Ising model on the Shastry–Sutherland lattice, with J₁, J₂, J₃, J₆, J₇ and h

The infinite Shastry–Sutherland lattice has sites (1,−2), (−2,−1), (2,1), (−1,2), repeated with periods (6,0) and (0,6), with metric R² = x² + y². Each site has a spin σ = ±1, and H = Σ J σᵢσⱼ − Σ h σᵢ, counting each pair once, with couplings labelled by symmetry class.

class | R² | example | pairs per site
1 | 8 | (4,−1) to (2,1) | 1/2
2 | 10 | (2,1) to (−1,2) | 2
3 | 20 | (−2,−1) to (2,1) | 1
6 | 36 | (−4,1) to (2,1) | 2
7 | 58 | (−5,−2) to (2,1) | 2

Bound the ground-state energy per site, E₀, for (J₁, J₂, J₃, J₆, J₇, h) = (5, 3, 5, −1, 5, 20), (8, 2, 3, 2, 1, 21), (3, −3, 2, 1, 1, 1) and (3, −2, 1, 1, 1, 3).

With spatial averages M = ⟨σ⟩ and C = ⟨σᵢσⱼ⟩, the energy per site is E = (1/2)J₁C₁ + 2J₂C₂ + J₃C₃ + 2J₆C₆ + 2J₇C₇ − hM. An inequality that holds in every state of a small cluster can be averaged over all the cluster's symmetry images. That makes it a linear constraint on these moments in any configuration, periodic or not. Below, a, b, c, … are the values on a cluster's sites, in order, and brackets give the classes of their pairs. Each step adds a constraint that the last optimum violates, and minimizes E again. The steps were picked from a wider search, with the final certificate known.

For (5, 3, 5, −1, 5, 20), E = −20M + (5/2)C₁ + 6C₂ + 5C₃ − 2C₆ + 10C₇. Term by term, E ≥ −91/2 at the moments (M, C₁, C₂, C₃, C₆, C₇) = (1, −1, −1, −1, 1, −1).
On the pair a (−5,−2), b (2,1) [in class 7], L₁ = ⟨(1−a)(1−b)⟩ = 1 − 2M + C₇ ≥ 0. It was −2 at the last optimum; now linear programming gives E ≥ −51/2 at (1, −1, −1, −1, 1, 1).
On (4,−1), (2,1) [in class 1], L₂ = ⟨(1−a)(1−b)⟩ = 1 − 2M + C₁ ≥ 0. It was −2, but (0, −1, −1, −1, 1, −1) still reaches −51/2.
On the triangle a (−2,−1), b (2,1), c (5,2) [bc in class 2; ab in 3; ac in 7], ⟨(a+b+c)²⟩ = 3 + 2C₂ + 2C₃ + 2C₇ ≥ 1, as the sum is odd, so L₃ = 1 + C₂ + C₃ + C₇ ≥ 0. It was −2; now E ≥ −41/2 at (1, 1, −1, −1, 1, 1).
On (2,1), (−1,2) [in class 2], L₄ = ⟨(1−a)(1−b)⟩ = 1 − 2M + C₂ ≥ 0. It was −2; now E ≥ −17 at (1/2, 0, 0, −1, 1, 0).
On (−2,−1), (2,1) [in class 3], L₅ = ⟨(1−a)(1−b)⟩ = 1 − 2M + C₃ ≥ 0. It was −1; now E ≥ −33/2 at (1/3, −1/3, −1/3, −1/3, 1, −1/3).
On the square a (1,−2), b (−2,−1), c (2,1), d (−1,2) [ab, ac, bd, cd in 2; ad, bc in 3], ⟨(a+b+c+d−1)²⟩ = 5 − 8M + 8C₂ + 4C₃ ≥ 1, so L₆ = 1 − 2M + 2C₂ + C₃ ≥ 0. It was −2/3; now E ≥ −63/4 at (1/4, −1/2, 0, −1/2, 1, −1/2).
On (1,−2), (2,1), (8,1) [ab in 2; bc in 6; ac in 7], (a−b+c)² ≥ 1 gives L₇ = 1 − C₂ − C₆ + C₇ ≥ 0. It was −1/2; now E ≥ −31/2 at (0, −1, −1, 1, 1, −1).
On (1,−2), (−1,2), (1,4) [bc in 1; ab in 3; ac in 6], (b+c−a)² ≥ 1 gives L₈ = 1 + C₁ − C₃ − C₆ ≥ 0. It was −2; now E ≥ −149/10 at (1/5, −3/5, −1/5, −1/5, 3/5, −3/5).
The certificate is E + 149/10 = (27/5)L₁ + (11/5)L₂ + (29/10)L₃ + (12/5)L₆ + (17/10)L₇ + (3/10)L₈, in which no term is negative. From above, a search of periodic cells suggests σ = −1 only where y ≡ 0, 1 mod 5 (20-site cell). Per cell 8 of 10, 24 of 40, 12 of 20, 8 of 40 and 32 of 40 pairs are antiparallel, which matches the optimum, so E₀ = −149/10.
Relative to the ordering energy (a uniformly random configuration’s energy minus this one’s), 149/10, the gap went 205%, 71%, 71%, 38%, 14%, 11%, 5.7%, 4.0%, 0, and dropping one constraint reopens it to 34% (L₁), 7.4% (L₂), 17% (L₃), 11% (L₆), 5.7% (L₇) or 4.0% (L₈). For general couplings the multipliers are (2J₂ + 4J₆ + 6J₇ + h − J₁ − 4J₃)/5 on L₁, (4J₁ − 8J₂ + 6J₃ + 4J₆ − 4J₇ + h)/10 on L₂, (3J₁ + 4J₂ + 2J₃ + 8J₆ + 12J₇ − 3h)/10 on L₃, (2J₂ + J₃ + h − J₁ − 6J₆ − 4J₇)/5 on L₆, (6J₃ + h − J₁ − 8J₂ − 16J₆ − 4J₇)/10 on L₇ and (J₁ + 8J₂ − 6J₃ − 4J₆ + 4J₇ − h)/10 on L₈. Varying h alone, the proof holds for 8 ≤ h ≤ 23.

For (8, 2, 3, 2, 1, 21), E = −21M + 4C₁ + 4C₂ + 3C₃ + 4C₆ + 2C₇. With L₁ to L₈, E ≥ −29/2 at (1/2, 0, 0, 0, −1, 0).
On (−4,1), (2,1) [in class 6], L₉ = ⟨(1−a)(1−b)⟩ = 1 − 2M + C₆ ≥ 0. It was −1; now E ≥ −47/4 at (1/4, −1/2, 0, −1/2, −1/2, −1/2).
On (1,−2), (8,1), (1,4) [ac in 6; ab, bc in 7], (a+b+c)² ≥ 1 gives L₁₀ = 1 + C₆ + 2C₇ ≥ 0. It was −1/2; now E ≥ −34/3 at (1/3, −1/3, 0, −1/3, −1/3, −1/3).
On a (1,−2), b (2,1), c (−1,2), d (1,4) [cd in 1; ab, bc, bd in 2; ac in 3; ad in 6], ⟨(a+b+c+d−1)²⟩ = 5 − 8M + 2C₁ + 6C₂ + 2C₃ + 2C₆ ≥ 1, so L₁₁ = 2 − 4M + C₁ + 3C₂ + C₃ + C₆ ≥ 0. It was −1/3; now E ≥ −98/9 at (1/3, −1/3, 1/9, −1/3, −1/3, −1/3).
On a (1,−2), b (4,−1), c (2,1), d (8,1), e (−1,2), f (1,4), add these lines, whose means follow the arrows:
  −e − 3b − 4(a + c + d + f) → −20M
  2bc + ef → 3C₁
  2(ac + cf) + ab → 5C₂
  2bd + ae → 3C₃
  2(af + cd) → 4C₆
  2(ad + df) → 4C₇
  bf − be → 0, in a further class 5, with R² = 34
Over 2⁶ states the least sum is −9, so L₁₂ = 9 − 20M + 3C₁ + 5C₂ + 3C₃ + 4C₆ + 4C₇ ≥ 0. It was −16/9; now E ≥ −10 at (1/2, 0, 0, 0, 0, 1/4).
The certificate is E + 10 = 2L₂ + L₅ + (3/2)L₉ + (1/2)L₁₁ + (1/2)L₁₂. Take σ = −1 only at (4,−7), (−4,−5), (−7,−4), (1,−2), (10,−1), (2,1), (5,2), (−5,4), (−2,5), (8,7), (−1,8), (7,10), with periods (18,0), (0,18) (36-site cell). Per cell 12 of 18, 32 of 72, 24 of 36, 48 of 72 and 32 of 72 pairs are antiparallel, and the moments are (1/3, −1/3, 1/9, −1/3, −1/3, 1/9), so E₀ = −10.
Relative to the ordering energy, 10, the gap went 45%, 18%, 13%, 8.9%, 0, and dropping one constraint reopens it to 20% (L₂), 8.6% (L₅), 20% (L₉), 5.0% (L₁₁) or 8.9% (L₁₂). The simpler choice of σ = −1 only where x + 2y ≡ 0, 2, 7 mod 9 (12-site cell) has moments (1/3, −1/3, 0, 0, −1/3, 0), so the certificate's nonzero term is L₅ = 1/3, and it lies 1/3 above the lower bound.

For (3, −3, 2, 1, 1, 1), E = −M + (3/2)C₁ − 6C₂ + 2C₃ + 2C₆ + 2C₇. With L₁ to L₁₂, E ≥ −23/2 at (0, −1, 1, −1, −1, 0).
On (1,−2), (2,1), (−1,2) [ab, bc in 2; ac in 3], (a−b+c)² ≥ 1 gives L₁₃ = 1 − 2C₂ + C₃ ≥ 0. It was −2; now E ≥ −15/2 at (0, −1, 1, 1, −1, 0).
On (2,1), (−1,2), (1,4) [bc in 1; ab, ac in 2], (b+c−a)² ≥ 1 gives L₁₄ = 1 + C₁ − 2C₂ ≥ 0. It was −2; now E ≥ −75/14 at (0, −5/7, 1/7, −5/7, −1, 0).
On the sites of L₈, (a+b+c)² ≥ 1 gives L₁₅ = 1 + C₁ + C₃ + C₆ ≥ 0. It was −10/7; now E ≥ −5 at (0, 0, 1/2, 0, −1, 0).
On (1,−2), (2,1), (1,4) [ab, bc in 2; ac in 6], (a−b+c)² ≥ 1 gives L₁₆ = 1 − 2C₂ + C₆ ≥ 0. It was −1; now E ≥ −24/5 at (3/10, −1/3, 1/3, −1/3, −1/3, −1/3).
On the sites of L₁₁, ⟨(a−b+c+d−1)²⟩ = 5 − 4M + 2C₁ − 6C₂ + 2C₃ + 2C₆ ≥ 1, so L₁₇ = 2 − 2M + C₁ − 3C₂ + C₃ + C₆ ≥ 0. It was −3/5; now E ≥ −9/2 at (0, −1/3, 1/3, −1/3, −1/3, −1/3).
On (4,−1), (−1,2), (1,4) [bc in 1; ab, ac in 5], (a+b+c)² ≥ 1 gives 1 + C₁ + 2C₅ ≥ 0. On a (1,−2), b (−2,−1), c (2,1), d (−1,2), e (1,4) [de in 1; ab, ac, bd, cd, ce in 2; ad, bc in 3; be in 5; ae in 6], ⟨(a−b−c+d+e)²⟩ = 5 + 2C₁ − 10C₂ + 4C₃ + 2C₆ − 2C₅ ≥ 1, so 2 + C₁ − 5C₂ + 2C₃ + C₆ − C₅ ≥ 0. Adding these two with weights 1 and 2 cancels C₅ and leaves L₁₈ = 5 + 3C₁ − 10C₂ + 4C₃ + 2C₆ ≥ 0. It was −4/3; now E ≥ −17/4 at (1/4, 0, 1/2, 0, 0, −1/2).
On a (1,−2), b (−2,−1), c (2,1), d (−1,2), e (5,2), f (1,4), g (−2,5), k (4,5), add:
  c − (a + b + e + g + k) → −4M
  3df → 3C₁
  −(ab + bd + ek + fk) − 3(ac + cd + ce + cf) → −16C₂
  3(ad + ef) → 6C₃
  2(af + de) + bg + gk → 6C₆
  2(ak + be) + ag + eg → 6C₇
  ae − cg → 0, in a further class 4, with R² = 32
Over 2⁸ states the least sum is −11, so L₁₉ = 11 − 4M + 3C₁ − 16C₂ + 6C₃ + 6C₆ + 6C₇ ≥ 0. It was −1; now E ≥ −4 at (1/4, −1/2, 1/4, −1/4, 0, −1/2).
The certificate is E + 4 = (1/4)L₁₀ + (3/8)L₁₄ + (1/8)L₁₈ + (1/4)L₁₉. Take σ = −1 only where y ≡ 1, 2, 4, 5 mod 12 (8-site cell). Per cell 2 of 4, 4 of 16, 4 of 8, 8 of 16 and 12 of 16 pairs are antiparallel, and the moments are (0, 0, 1/2, 0, 0, −1/2), so E₀ = −4.
Relative to the ordering energy, 4, the gap went 188%, 88%, 34%, 25%, 20%, 13%, 6.3%, 0, and dropping one constraint reopens it to 9.4% (L₁₀), 4.7% (L₁₄), 4.2% (L₁₈) or 6.3% (L₁₉). The simpler choice of σ = −1 only where y ≡ 2 mod 3 (4-site cell) has moments (0, −1, 0, −1, 1, 0), so the certificate's nonzero terms are L₁₀ = 2 and L₁₉ = 8, and it lies (1/4)·2 + (1/4)·8 = 5/2 above the lower bound.

For (3, −2, 1, 1, 1, 3), E = −3M + (3/2)C₁ − 4C₂ + C₃ + 2C₆ + 2C₇. With L₁ to L₁₉, E ≥ −23/6 at (1/3, −1/3, 1/3, 1/3, −1/3, −1/3).
On a (2,−5), b (8,−5), c (1,−2), d (4,−1), e (2,1), f (8,1), g (−1,2), k (5,2), l (1,4), add:
  e − (a + b + c + f + k) − 2(g + l) → −8M
  2gl + de → 3C₁
  −(cd + dk) − 2(ce + eg + ek + el) → −10C₂
  cg + kl → 2C₃
  2(cl + gk) + ab + bf → 6C₆
  ag + ak + bc + bk + cf + fl → 6C₇
  ck − bd → 0, in class 4
Over 2⁹ states the least sum is −9, so L₂₀ = 9 − 8M + 3C₁ − 10C₂ + 2C₃ + 6C₆ + 6C₇ ≥ 0. It was −4/3; now E ≥ −65/18 at (2/9, −5/9, 2/9, −1/3, 1/9, −5/9).
On a (1,−2), b (2,1), c (−1,2), d (5,2), e (1,4), f (−2,5) [ce in 1; ab, bc, bd, be, cf, ef in 2; ac, de in 3; ad, bf in 4; ae, cd in 6; af, df in 7], ⟨(a−b+c+d+e+f−1)²⟩ = 7 − 8M + 2C₁ − 4C₂ + 4C₃ + 4C₆ + 4C₇ ≥ 1, so L₂₁ = 3 − 4M + C₁ − 2C₂ + 2C₃ + 2C₆ + 2C₇ ≥ 0. It was −4/9; now E ≥ −7/2 at (1/3, −1/3, 1/3, 0, 0, −1/3).
The certificate is E + 7/2 = (1/2)L₁₄ + (1/4)L₂₀ + (1/4)L₂₁. Take σ = −1 only where x + 3y ≡ 1, 2, 7, 8, 13, 14 mod 21 (28-site cell). Per cell 10 of 14, 20 of 56, 16 of 28, 32 of 56 and 40 of 56 pairs are antiparallel, and the moments are (1/7, −3/7, 2/7, −1/7, −1/7, −3/7), so E₀ = −7/2.
Relative to the ordering energy, 7/2, the gap went 9.5%, 3.2%, 0, and dropping one constraint reopens it to 3.3% (L₁₄), 9.5% (L₂₀) or 3.2% (L₂₁). The simpler choice of σ = −1 only where 3x + 2y ≡ 1, 2, 5, 8, 28, 31, 34, 35 mod 36 (24-site cell) has moments (1/3, 0, 1/3, 0, −1/3, −1/6), so the certificate's nonzero term is L₁₄ = 1/3, and it lies (1/2)·(1/3) = 1/6 above the lower bound.

The searches whose results were kept took 2 s.